Rydberg blockade on a 47-site patch of the kagome lattice, at detuning Δ = 1

47 atoms sit on a triangular grid of spacing 1 (dots are empty):
 .   .   1   2   .   .   .   .   .
   .   .   3   .   .   .   .   .
 .   4   5   6   7   .   8   .   .
   .   9   .  10   .  11   .   .
 .  12  13  14  15  16  17  18   .
  19   .  20   .  21   .  22   .
23  24  25  26  27  28  29  30  31
   .  32   .  33   .  34   .  35
 .  36  37  38  39  40  41  42  43
   .   .  44   .  45   .   .   .
 .   .   .   .  46  47   .   .   .
A radius of 2.3 blockades 238 pairs. No such pair may be doubly excited. In units of half the Rabi frequency, H = −Σ σˣᵢ − Δk on the allowed configurations, where k counts excited atoms and Δ = 1. Bound the lowest energy E₀.

Bounds, including those on Hψ/ψ, ⟨k⟩ and the cliques' levels, are rounded outwards (lower ones down, upper ones up). Widths come from the printed bounds.

Keeping the blockade only inside the cliques {1,2}, {3,4,5,6,9}, {7,8}, {10,13,14,15,20}, {11,16,17,18,22}, {12,19,23,24,25}, {21,26,27,28,33}, {29,30,34,35,41,42}, {31,43}, {32,36,37,38,44}, {39,40,45,46,47} enlarges the space, which can only lower the energy. Each clique is then a superatom whose drive grows as √size, with lowest level −(1 + √(1 + 4×6))/2 = −3, −(1 + √(1 + 4×5))/2 > −2.792 and −(1 + √(1 + 4×2))/2 = −2, so E₀ ≥ −3 − 7×2.792 − 3×2 = −28.544.

Off-diagonal elements are ≤ 0, so E₀ ≥ min Hψ/ψ for any ψ > 0 (Barta). The N(k) configurations with k excitations leave at most F(k) atoms free to be excited. Take ψ = 0.58ᵏ. Then Hψ/ψ (last column) is lowest for an excited set that leaves the most free:
k | N | such a set | F | −k/0.58 − k − 0.58F ≥
0 | 1 | {} | 47 | −27.26
1 | 47 | {1} | 41 | −26.51
2 | 843 | {2,4} | 37 | −26.91
3 | 7438 | {2,4,8} | 32 | −26.74
4 | 34,784 | {2,4,8,10} | 27 | −26.56
5 | 87,160 | {2,4,8,10,19} | 22 | −26.39
6 | 114,132 | {2,4,8,10,19,36} | 18 | −26.79
7 | 74,545 | {2,4,8,10,19,26,36} | 13 | −26.61
8 | 22,479 | {2,4,8,10,19,26,36,46} | 9 | −27.02
9 | 2838 | {2,4,8,10,19,22,26,36,43} | 4 | −26.84
10 | 108 | {1,7,9,17,23,26,31,34,44,47} | 0 | −27.25
So this ψ gives E₀ ≥ −27.26. From above, ψ = 0.5ᵏ weights the rows by N×0.25ᵏ ≈ 1, 11.8, 52.7, 116, 136, 85.1, 27.9, 4.55, 0.343, 0.0108, 0.000103. The unrounded weights give ⟨k⟩ ≥ 3.759, so E₀ ≤ −(1 + 2/0.5)⟨k⟩ ≤ −18.79.

Now let ψ be any function of k. Barta gives E₀ ≥ −26.68 if every ratio r(k) = ψ(k+1)/ψ(k) has F(k)r(k) ≤ 26.68 − k − k/r(k−1). Rounding each down:
  r(0) = 26.68/47 → 0.5676
  r(1) = (26.68 − 1 − 1/0.5676)/41 → 0.5833
  r(2) = (26.68 − 2 − 2/0.5833)/37 → 0.5743
  r(3) = (26.68 − 3 − 3/0.5743)/32 → 0.5767
  r(4) = (26.68 − 4 − 4/0.5767)/27 → 0.5831
  r(5) = (26.68 − 5 − 5/0.5831)/22 → 0.5956
  r(6) = (26.68 − 6 − 6/0.5956)/18 → 0.5892
  r(7) = (26.68 − 7 − 7/0.5892)/13 → 0.5999
  r(8) = (26.68 − 8 − 8/0.5999)/9 → 0.5938
  r(9) = (26.68 − 9 − 9/0.5938)/4 → 0.6308
and finally 26.68 − 10 − 10/0.6308 ≈ 0.83 ≥ 0. This is a tridiagonal eigenproblem with squared off-diagonals (k+1)F(k) = 47, 82, 111, 128, 135, 132, 126, 104, 81, 40. Rayleigh's upper bound replaces F(k) by its mean (k+1)N(k+1)/N(k), giving 47, 71.7, 79.4, 74.8, 62.6, 47.1, 32.0, 19.3, 10.2, 3.81.

Barta's and Rayleigh's bounds, each optimized separately, with parameters counted after symmetry and widths relative to the 9.9671 that driving provably gains below −10:
  ψ(k), from the two tridiagonal eigenvalues (10 parameters): [−26.6735, −18.8960], 78%
  a factor per excited atom (47 parameters, 6 s): [−25.5870, −19.7365], 59%
  × a function of k (56 parameters, 19 s): [−23.6869, −19.7746], 39%
  eigenvector (all 344,375 configurations, 4 s): [−19.9672, −19.9671]

Elsewhere ψ(k) gives [−9.34, −8.11] at Δ = −4, [−21.19, −15.48] at Δ = 0, [−33.28, −23.67] at Δ = 2 and [−202.01, −200.19] at Δ = 20. For large Δ the ends approach −10Δ − 40/Δ and −10Δ − 3.81/Δ.